Handy–Bessis bounds for the potential 2x³ + 0.5x² − 0.25x on x > 0

A particle is held in x > 0 by a hard wall, where ψ = 0. It has H = ½p² + V, with V = 2x³ + 0.5x² − 0.25x and ħ = m = 1. Bound the lowest level, E₀.

Bounds, including derived ones, are rounded outwards (lower ones down, upper ones up). Unless stated otherwise, widths come from the printed numbers.

The lowest state has no node, so μₜ = ∫xᵗψ dx are the moments of a positive measure. For a test function h, (H − E)h = R with
  R = −0.5h″ + (2x³ + 0.5x² − 0.25x − E)h.
At E = E₀, ∫Rψ dx = −σh(0), where σ = 0.5|ψ′| at x = 0. Taking h = xᵗ gives
  2μₜ₊₃ + 0.5μₜ₊₂ − 0.25μₜ₊₁ − Eμₜ − 0.5t(t − 1)μₜ₋₂ + σδₜ₀ = 0
With μ₀ = 1, in terms of E, μ₁, μ₂ and μ₃,
  σ = E + 0.25μ₁ − 0.5μ₂ − 2μ₃
  μ₄ = 0.5Eμ₁ + 0.125μ₂ − 0.25μ₃
  μ₅ = (16 − 4Eμ₁ − μ₂ + 16Eμ₂ + 6μ₃)/32
  μ₆ = (−16 + 192μ₁ + 12Eμ₁ + 3μ₂ − 16Eμ₂ − 10μ₃ + 64Eμ₃)/128

Their Hankel matrix must be positive, also when weighted by x. For instance,
  μ₂μ₄ − μ₃² = 0.5Eμ₁μ₂ + 0.125μ₂² − 0.25μ₂μ₃ − μ₃² ≥ 0
  μ₃μ₅ − μ₄² = (32μ₃ − 16E²μ₁² − 8Eμ₁μ₂ + 8Eμ₁μ₃ − μ₂² + 2μ₂μ₃ + 32Eμ₂μ₃ + 8μ₃²)/64 ≥ 0
Where that fails, some h has R > 0 and is not negative at a wall, which the integral above forbids at E₀. At E = 2,
  h = x³ − 4x² + 4x + 0.2
  h″ = 6x − 8
  R = 2x⁶ − 7.5x⁵ + 5.75x⁴ + 1.4x³ + 7.1x² − 11.05x + 3.6
R is positive for x > 0, with minimum 0.084 at x ≈ 0.599. As h > 0 too, the local energy E + R/h exceeds E, and E₀ > 2 (Barta).
At E = 3.5,
  h = x⁵ − 5x⁴ + 7.6x³ − 1.8x² − 2.64x + 0.02
  h″ = 20x³ − 60x² + 45.6x − 3.6
  R = 2x⁸ − 9.5x⁷ + 12.45x⁶ − 2.05x⁵ + 9.42x⁴ − 37.43x³ + 36.97x² − 13.565x + 1.73
R is positive for x > 0, with minimum 0.020 at x ≈ 1.03. Here h(0) = 0.02, and h changes sign at x ≈ 0.00754 and 1.56. Kept only where h < 0, so that hR < 0, the test function is a trial state of energy below E, so E₀ < 3.5.
The table has the best bounds found as more moments are used, each with an exactly checked h. Diagonalization guides the search for E. The interval's width is relative to the first excitation energy, E₁ − E₀ ≈ 5.52.

moments up to | matrix size | E₀ | width | seconds
x⁴ | 3 | ≥ −0.1 | — | 0.03
x⁶ | 4 | ≥ 2.4 | — | 0.04
x⁸ | 5 | [2.4, 3.37] | 0.18 | 0.05
x¹⁰ | 6 | [3.07, 3.36] | 0.053 | 0.06
x¹² | 7 | [3.095, 3.147] | 0.0094 | 0.07
x¹⁴ | 8 | [3.1248, 3.1335] | 0.0016 | 0.08
x¹⁶ | 9 | [3.1283, 3.1296] | 2.4×10⁻⁴ | 0.1
x²⁰ | 11 | [3.128832, 3.128879] | 8.5×10⁻⁶ | 0.2
x²⁴ | 13 | [3.12883880, 3.1288401] | 2.4×10⁻⁷ | 0.2

With moments up to x¹⁰: leaving out the matrix weighted by x changes the unrounded width by less than 3%. Any positive factor may multiply both the measure and the test function, which changes the recursion. With moments up to x¹⁰, and factors scaled to the diagonalized state's size:

factor | E₀ | width
exp(−x) | [3.04, 3.22] | 0.033
exp(−2x) | [3.01, 3.157] | 0.027
exp(−5x) | [2.98, 3.170] | 0.034
exp(−0.5x²) | [3.107, 3.148] | 0.0074
exp(−1.3x²) | [3.12851, 3.1320] | 6.3×10⁻⁴
exp(−3x²) | [−110.5, 3.34] | 21

With the factor exp(−1.3x²),
  R = −0.5h″ + 2.6xh′ + (2x³ − 2.88x² − 0.25x + 1.3 − E)h
  2μₜ₊₃ − 2.88μₜ₊₂ − 0.25μₜ₊₁ + [1.3(2t + 1) − E]μₜ − 0.5t(t − 1)μₜ₋₂ + σδₜ₀ = 0
At E = 3.08,
  h = x⁵ − 6x⁴ + 9x³ − 2x² + 17x + 0.01
  h′ = 5x⁴ − 24x³ + 27x² − 4x + 17
  h″ = 20x³ − 72x² + 54x − 4
  R = 2x⁸ − 14.88x⁷ + 35.03x⁶ − 17.2x⁵ − 14.21x⁴ − 4.26x³ + 24.8812x² − 13.0625x + 1.9822
R is positive for x > 0, with minimum 0.027 at x ≈ 0.351. Also h > 0, so E₀ > 3.08.
At E = 3.14,
  h = x⁵ + 2x⁴ − 5.5x³ − 0.1x² − 20.1x + 0.001
  h′ = 5x⁴ + 8x³ − 16.5x² − 0.2x − 20.1
  h″ = 20x³ + 24x² − 33x − 0.2
  R = 2x⁸ + 1.12x⁷ − 17.01x⁶ + 26.3x⁵ − 21.417x⁴ + 15.135x³ − 7.31388x² + 1.22375x + 0.09816
R is positive for x > 0, with minimum 0.0036 at x ≈ 0.545. Here h(0) = 0.001, and h changes sign at x ≈ 4.98×10⁻⁵ and 2.25, so E₀ < 3.14.

moments up to | E₀ with this factor | width | seconds
x⁴ | ≥ 1.2 | — | 0.2
x⁶ | [2.92, 3.46] | 0.098 | 0.04
x⁸ | [3.094, 3.138] | 0.0080 | 0.03
x¹⁰ | [3.12851, 3.1320] | 6.3×10⁻⁴ | 0.04
x¹² | [3.12853, 3.128858] | 5.9×10⁻⁵ | 0.06
x¹⁴ | [3.128829, 3.128849] | 3.6×10⁻⁶ | 0.06
x¹⁶ | [3.1288385, 3.1288399] | 2.5×10⁻⁷ | 0.09

Together, these bounds put E₀ in [3.12883880, 3.1288399].

Let E* be the lowest level for V = 2x³ + 0.25x² − 0.25x. With test functions exp(−1.3x²) h,
  R = −0.5h″ + 2.6xh′ + (2x³ − 3.13x² − 0.25x + 1.3 − E)h
  2μₜ₊₃ − 3.13μₜ₊₂ − 0.25μₜ₊₁ + [1.3(2t + 1) − E]μₜ − 0.5t(t − 1)μₜ₋₂ + σδₜ₀ = 0
  σ = −1.3 + E + 0.25μ₁ + 3.13μ₂ − 2μ₃
  μ₄ = −1.95μ₁ + 0.5Eμ₁ + 0.125μ₂ + 1.565μ₃
  μ₅ = (20000 − 122070μ₁ + 31300Eμ₁ − 122175μ₂ + 20000Eμ₂ + 102969μ₃)/40000
At E = 2.7,
  h = x³ − 0.3x² + 5x + 0.03
  h′ = 3x² − 0.6x + 5
  h″ = 6x − 0.6
  R = 2x⁶ − 3.73x⁵ + 10.689x⁴ − 9.115x³ − 2.4839x² + 2.9925x + 0.258
R is positive for x > 0, with minimum 0.073 at x ≈ 0.814. Also h > 0, so E* > 2.7.
At E = 2.985,
  h = x⁵ + x⁴ − 4.76x³ − 0.1x² − 15.56x + 0.001
  h′ = 5x⁴ + 4x³ − 14.28x² − 0.2x − 15.56
  h″ = 20x³ + 12x² − 28.56x − 0.2
  R = 2x⁸ − 1.13x⁷ − 12.9x⁶ + 25.7638x⁵ − 20.902x⁴ + 9.6224x³ − 2.46463x² + 0.04235x + 0.098315
R is positive for x > 0, with minimum 0.0022 at x ≈ 0.513. Here h(0) = 0.001, and h changes sign at x ≈ 6.43×10⁻⁵ and 2.32, so E* < 2.985.
Moments up to x¹⁶ put E* in [2.97678790, 2.9767893], and E* − E₀ in [−0.1520520, −0.1520495].